The spin of three strongly repelling electrons on a truncated tetrahedron

The 12 sites have one orbital each, and the 18 bonds are 1–2–…–12, 1–3, 1–10, 2–7, 4–12, 5–12, 6–8 and 9–11. The Hamiltonian is H = −t Σ hᵢⱼ + U Σ nᵢ↑nᵢ↓, where hᵢⱼ = Σσ (c†ᵢσ cⱼσ + h.c.) hops along a bond. Here t = −1, so energies are in units of |t|.

This finite Hubbard model holds three electrons, and E(S) is its lowest energy with total spin S. Which spin does the ground state have at large U, and from which U on can that be proved?

Each U that suffices for the proof is rounded up (after a tiny safety margin that can shift even round values).

The one-electron levels are −2 (three times), −1 (three times), 0 (twice), 2 (three times) and 3. The fully polarized state fills the lowest three, for an energy of −6.0000 at any U. Let T be the hopping, P project on states with no doubly occupied site, and Q = 1 − P. At U = ∞ only PTP is left.

S | multiplets in P | in Q | lowest of T | lowest of PTP
1/2 | 440 | 132 | −6.0000 | −5.6857
3/2 | 220 | 0 | −6.0000 | −6.0000

The quartet wins at U = ∞, and since that state feels no repulsion, its energy E* ≈ −6.0000 is an upper bound at every U. For another spin, let γ be the height of PTP above E*, and κ the depth of T below E*, so that Q(H − E*)Q ≥ U − κ. With B = QTP, the Schur complement shows that this spin lies above E* once U > κ + ‖B(PTP − E*)⁻¹B†‖, and more crudely once U > κ + ‖B‖²/γ. For S = 1/2 the crude value is about 0.0000 + 12.38/0.3143. Keeping all of QHQ gives the exact U at which the spin passes E*. Each value is rounded up and verified (0.5 s in all), and covers every larger U.

S | κ | γ | ‖B‖² | U that suffices: crude | with the resolvent | with all of QHQ
1/2 | 0.0000 | 0.3143 | 12.38 | 39.4 | 3.98 | 0.01

So the ground state is a quartet for every U ≥ 0.01. The three electrons all fit in the lowest, degenerate level, so κ = 0 and reversing a spin can gain no hopping energy. Each other spin starts at or above E* and is concave in U, so it lies above E* for every U > 0. This is flat-band ferromagnetism. Uncertified values of E(S) − E*, for the spins that depend on U, are:

U | S = 1/2
0.5 | 0.053
1 | 0.093
2 | 0.146
5 | 0.217
10 | 0.258

Other electron numbers N < 12 go the same way, where no spin has over 2600 multiplets.

N | E* | other S | κ | γ | ‖B‖² | U with the resolvent | with all of QHQ
2 | −4.0000 (S = 1) | 0 | 0.0000 | 0.1452 | 12.00 | 4.01 | 0.01
4 | −7.2512 (S = 1) | 0 | 0.7488 | 0.0982 | 22.88 | 19.5 | 15.2
4 | the same | 2 | −0.2512 | 0.2512 | 0.00 | 0 | 0